Second-order bounds on the dipole moment μ_z of HSNa

HSNa lies in the yz plane, with z pointing from S to Na and H on the +y side. It has S–H = 1.36 Å, S–Na = 2.48 Å and ∠HSNa = 93°. Ĥ is the Coulomb Hamiltonian of 8 electrons (20 more are frozen) in 7 orbitals: 9a′² 10a′² 11a′² 3a″² of Hartree–Fock (RHF) in cc-pVDZ, and the span of their 3 most occupied MP2 natural virtuals. Its rounded integrals define a finite-basis problem, not the continuum one. Energies are in Eh, with totals counted from E(RHF) = −560.003 Eh. The Fock levels are 9a′ −0.833 (75% on S), 10a′ −0.435 (68% on S), 11a′ −0.297 (93% on S), 3a″ −0.280 (96% on S), 12a′ 0.441, 13a′ 0.527 and 4a″ 0.608. Percentages are uncertified weights of orbitals on atoms and, below, of vectors in excitations i → a of the RHF determinant (only the largest are listed).

ψ is the lowest of 260 ¹A′ states (in Cs), and A is the dipole moment μ_z, Σqz over all charges q, about the centre of nuclear charge (in D). Operators are projected on these states. Enclose ⟨A⟩ in ψ with a width quadratic in the error of the trial states φ: configuration interaction truncated by excitation rank. A sharp floor under the second level may be used. Bounds are rounded outwards. Widths are taken from the printed bounds; other table entries, intermediate steps and diagnostics use unrounded values.

As exceptions, shares of the width and ratios quoted in the text come from the printed numbers. The bound s on the sine of φ's angle to ψ is rounded up.

The one-electron matrix of A has the rounded eigenvalues −0.66, 1.44, 2.55, 4.77, 4.96, 5.7, 7.57, and the frozen electrons add −25.77. Filling the unrounded ones from either end with 4 pairs gives A₋ = −9.6 ≤ A ≤ A₊ = 20.3. The second ¹A′ level (92% 11a′ → 12a′), rounded down, is β = 0.369. A verified Cholesky factorization of Ĥ − β plus a rank-one term proves that only ψ lies below it (this step needs the whole matrix, and is not timed below). Let E and a be the means in φ, r = (Ĥ − E)φ, σ = ‖r‖ and f = (A − a)φ. By Temple and Eckart, the sine of φ's angle to ψ is at most s = σ/√(σ² + (β − E)²).

For x ⊥ φ, subtracting [Ĥ, |x⟩⟨φ| − |φ⟩⟨x|] from A leaves ⟨A⟩ unchanged since ψ is an eigenstate (the hypervirial theorem). In φ, the mean becomes a′ = a − 2⟨r, x⟩ and the spread ρ = ‖f − Kx‖, where K is Ĥ − E projected off φ. Splitting ψ along and across φ then puts ⟨A⟩ between a′ ∓ 2sρ + s²(A∓ − a′ ∓ 2σ‖x‖), and solving Kx ≈ f removes the term linear in s.

CISDTQ has E = −0.0432 and σ = 0.005569, so s = 0.005569/√(0.005569² + 0.4122²) ≈ 0.0136. It has a = 8.77537, ‖f‖ = 4.193 and ⟨r, f⟩ = 4.52×10⁻⁵. On f, K has mean 0.69054 and root mean square 0.70715, so the best multiple is x = (0.69054/0.70715²) f = 1.38 f, with ρ = 4.193×√(1 − (0.69054/0.70715)²) ≈ 0.903. With x minimizing ρ among m vectors f, Kf, …:
m | ms | ρ | ‖x‖ | a′ | 2sρ | lower | upper
0 | – | 4.19 | 0 | 8.77537 | 0.113 | 8.65 | 8.90
1 | 1 | 0.903 | 5.79 | 8.77525 | 0.0244 | 8.747 | 8.802
2 | 4 | 0.432 | 6.19 | 8.77493 | 0.0117 | 8.759 | 8.789
4 | 7 | 0.140 | 6.41 | 8.77522 | 0.00379 | 8.768 | 8.782
8 | 11 | 0.0127 | 6.46 | 8.77518 | 0.000342 | 8.7714 | 8.7777
16 | 15 | 4.50×10⁻⁵ | 6.46 | 8.77518 | 1.22×10⁻⁶ | 8.7718 | 8.7774

At m = 8 the bounds are 8.77518 − 0.000342 − 0.000182×(18.38 + 0.072) and 8.77518 + 0.000342 + 0.000182×(11.52 + 0.072). The two terms in ρ are then 11% of the width, against 90% at m = 0. The last x is 33% 11a′ → 13a′, 33% 11a′ → 12a′ and 24% 3a″ → 4a″, and its largest contributions to a′ − a are −9.2×10⁻⁵ (10a′² 11a′ 3a″² → 12a′² 13a′ 4a″²), −5.1×10⁻⁵ (10a′² 11a′² 3a″ → 12a′² 13a′² 4a″) and 4.5×10⁻⁵ (10a′ 11a′² 3a″² → 12a′ 13a′² 4a″²).

Diagonalization gives 8.7752, from which these errors are counted. Each row uses the first m within 15% of its best width, and the last column divides its width by 0.139, the distance from RHF's 8.914 to the uncertified true 8.775 (A₋ or A₊ marks a bound no better than that):
φ | dimension | σ | s | error of a | of the last a′ | width at m = 0 | m used | lower | upper | relative width
RHF | 1 | 0.250 | 0.561 | 0.14 | 0.069 | 21 | 2 | 1 | 15 | 100
CISD | 51 | 0.0538 | 0.130 | 0.0084 | 0.0021 | 2.8 | 8 | 8.45 | 8.99 | 3.9
CISDT | 134 | 0.0486 | 0.118 | 0.0056 | 0.0019 | 2.5 | 8 | 8.51 | 8.95 | 3.2
CISDTQ | 222 | 0.00557 | 0.0136 | 0.00020 | 1.6×10⁻⁵ | 0.25 | 8 | 8.7714 | 8.7777 | 0.045
CISDTQ5 | 253 | 0.00397 | 0.00962 | 4.3×10⁻⁵ | 1.0×10⁻⁵ | 0.17 | 16 | 8.7734 | 8.7763 | 0.021

From CISD to CISDTQ5, s falls 14-fold, the plain width 16-fold and the corrected one 190-fold. The RHF value, 8.91396, is first excluded by CISDTQ, and CISDTQ5 proves that correlation in this space lowers ⟨A⟩ by 0.1376 to 0.1406 D. ⟨A⟩ is positive, as RHF is the first to prove. Of the uncertified shift, −0.139, changes of occupation (chiefly 10a′ −0.024, 11a′ −0.020, 12a′ +0.029, 13a′ +0.017 and 4a″ +0.017) supply −0.064. The other −0.075 is off-diagonal, A_pq times the density matrix, with its largest terms from 11a′–13a′ (2×2.02×(−0.0127) ≈ −0.051) and 9a′–11a′ (2×2.59×(−0.00235) ≈ −0.012).

Changing S–Na from 2.48 Å, with new orbitals, CISDTQ5 gives:
S–Na | RHF | range | s | m | ρ | a′ | lower | upper
2.20 Å | 7.96 | [−8.5, 19.8] | 0.0094 | 16 | 3.3×10⁻⁵ | 7.8652 | 7.8637 | 7.8663
2.90 Å | 10.43 | [−11.1, 21.8] | 0.011 | 16 | 4.4×10⁻⁵ | 10.2179 | 10.2157 | 10.2192
3.30 Å | 12.02 | [−11.6, 23.4] | 0.011 | 8 | 0.011 | 11.6951 | 11.6920 | 11.6968
4.00 Å | 14.96 | [−12.5, 26.2] | 0.016 | 16 | 9.6×10⁻⁵ | 14.2881 | 14.2816 | 14.2911

So ⟨A⟩ rises at each step from 2.20 Å to 4.00 Å.